The magnetization curve of the spin-(1, ½, ½) Heisenberg branched chain

Each cell n ∈ ℤ has spins aₙ, bₙ and cₙ of lengths 1, ½ and ½ (ħ = 1), and

H = H₀ − h Sᶻ_total, with H₀ = Σₙ [aₙ·cₙ + cₙ·aₙ₊₁ + 0.25 aₙ·bₙ].

Bound M, the ground state's Sᶻ per cell, for h ≥ 0.

Bounds on energies, M and h are rounded outwards (lower ones down, upper ones up). Widths come from the printed bounds.

Let e(h) be the ground-state energy per cell. At h = 1.5, the translates of

K = 0.64 a₂·c₂ + 0.36 a₃·c₃ + 0.36 c₁·a₂ + 0.64 c₂·a₃ + 0.125 a₂·b₂ + 0.125 a₃·b₃ − 0.75 aᶻ₂ − 0.75 aᶻ₃ − 0.75 bᶻ₂ − 0.75 bᶻ₃ − 0.36 cᶻ₁ − 0.78 cᶻ₂ − 0.36 cᶻ₃

add up to H. The lowest sectors of K begin at −2.263 for total Sᶻ = ½ (66 states), −2.875 for 3/2 (47), −2.8794 for 5/2 (23) and −2.779 for 7/2 (7). So e(1.5) ≥ −2.880.

Below, L ≤ e comes in the same way from clusters of up to ten spins, with optimized weights. These are separate certificates, which are not printed, and L(1.5) = −2.8661 improves on the bound from K. A matrix-product state with ⟨H₀⟩ ≤ ε and magnetization m (both rounded safely) gives e ≤ U = ε − hm, rounded up. Reversing all spins shows that M ≥ 0 for h > 0. A ground state at h is a trial state at h′, so (h′ − h)M ≤ U(h) − L(h′), and the best h′ on each side gives the last column. A cluster certificate proves M = 2 for h > 3.047.

h | ε | m | U | L | proved M
0 | −1.6175 | 0 | −1.6175 | −1.65 | within ±0.29
0.25 | −1.5527 | 0.4336 | −1.6611 | −1.689 | 0.04 to 0.86
0.5 | −1.3602 | 1 | −1.8602 | −1.875 | 0.68 to 1.01
0.75 | −1.3602 | 1 | −2.1102 | −2.1179 | 0.940 to 1.008
1 | −1.3602 | 1 | −2.3602 | −2.3656 | 0.970 to 1.012
1.25 | −1.3602 | 1 | −2.6102 | −2.615 | 0.984 to 1.024
1.5 | −1.3602 | 1 | −2.8602 | −2.8661 | 0.989 to 1.064
1.75 | −1.3602 | 1 | −3.1102 | −3.126 | 0.99 to 1.25
2 | −0.9374 | 1.2298 | −3.397 | −3.422 | 1.08 to 1.37
2.25 | −0.6855 | 1.3484 | −3.7194 | −3.739 | 1.18 to 1.50
2.5 | −0.4071 | 1.4656 | −4.0711 | −4.095 | 1.32 to 1.59
2.75 | −0.0413 | 1.6046 | −4.4539 | −4.467 | 1.43 to 1.74
3 | 0.6342 | 1.838 | −4.8798 | −4.8879 | 1.65 to 1.99
3.25 | 1.125 | 2 | −5.375 | −5.375 | 2

The trial energy −1.3602 − h exceeds L(0.5) by at most 0.0148 and L(1.75) by at most 0.0158, so 1 − 0.0148/(h − 0.5) ≤ M ≤ 1 + 0.0158/(1.75 − h) in between. For 0.8125 ≤ h ≤ 1.4375, this keeps M within 0.952 to 1.051, where 1 is 1/2 of saturation. The trial state at h = 0.5 has, averaged over n, ⟨aᶻₙ⟩ = 0.762, ⟨bᶻₙ⟩ = 0.498, ⟨cᶻₙ⟩ = −0.260, ⟨aₙ·cₙ⟩ = −0.724, ⟨cₙ·aₙ₊₁⟩ = −0.724 and ⟨aₙ·bₙ⟩ = 0.350.

At h = 1.25, the rows 0.75 and 1.5 give (−2.1179 + 2.6102)/0.5 ≤ M ≤ (−2.6102 + 2.8661)/0.25. That interval depends on the cluster (a run of sites in the order a₁, b₁, c₁, a₂, …) as follows. The row c₁…c₃ beats the −2.880 of K on the same cluster, because K has simple weights in place of the optimal ones.

best of up to three clusters of each length, by the sum of both L | L(0.75) | L(1.5) | M(1.25) | width, as a part of saturation | time
a₁…a₂ | −2.228 | −3.091 | 0.76 to 1.93 | 59% | 0.04 s
c₁…a₃ | −2.169 | −2.919 | 0.88 to 1.24 | 18% | 0.08 s
a₁…c₂ | −2.167 | −2.919 | 0.88 to 1.24 | 18% | 0.2 s
c₁…c₃ | −2.136 | −2.877 | 0.94 to 1.07 | 6.5% | 0.2 s
c₁…a₄ | −2.125 | −2.875 | 0.970 to 1.060 | 4.5% | 0.8 s
a₁…c₃ | −2.124 | −2.875 | 0.972 to 1.060 | 4.4% | 1 s
first table (up to 10 spins) | −2.1179 | −2.8661 | 0.984 to 1.024 | 2.0% | 2 s

The rounded table can't prove an exactly flat plateau, but it limits how wide one can be. A state of magnetization M has ⟨H₀⟩ ≥ L + hM for every row of the first table. To be a ground state it must lie at or below every trial energy, which is possible only between the fields listed here for chosen values of M.

M | ⟨H₀⟩ ≥ | lowest h | highest h
0 | −1.65 | 0 | (−1.5527 + 1.65)/0.4336 ≤ 0.23
1 | −1.365 | (−1.365 + 1.5527)/(1 − 0.4336) ≥ 0.33 | (−0.9374 + 1.365)/(1.2298 − 1) ≤ 1.87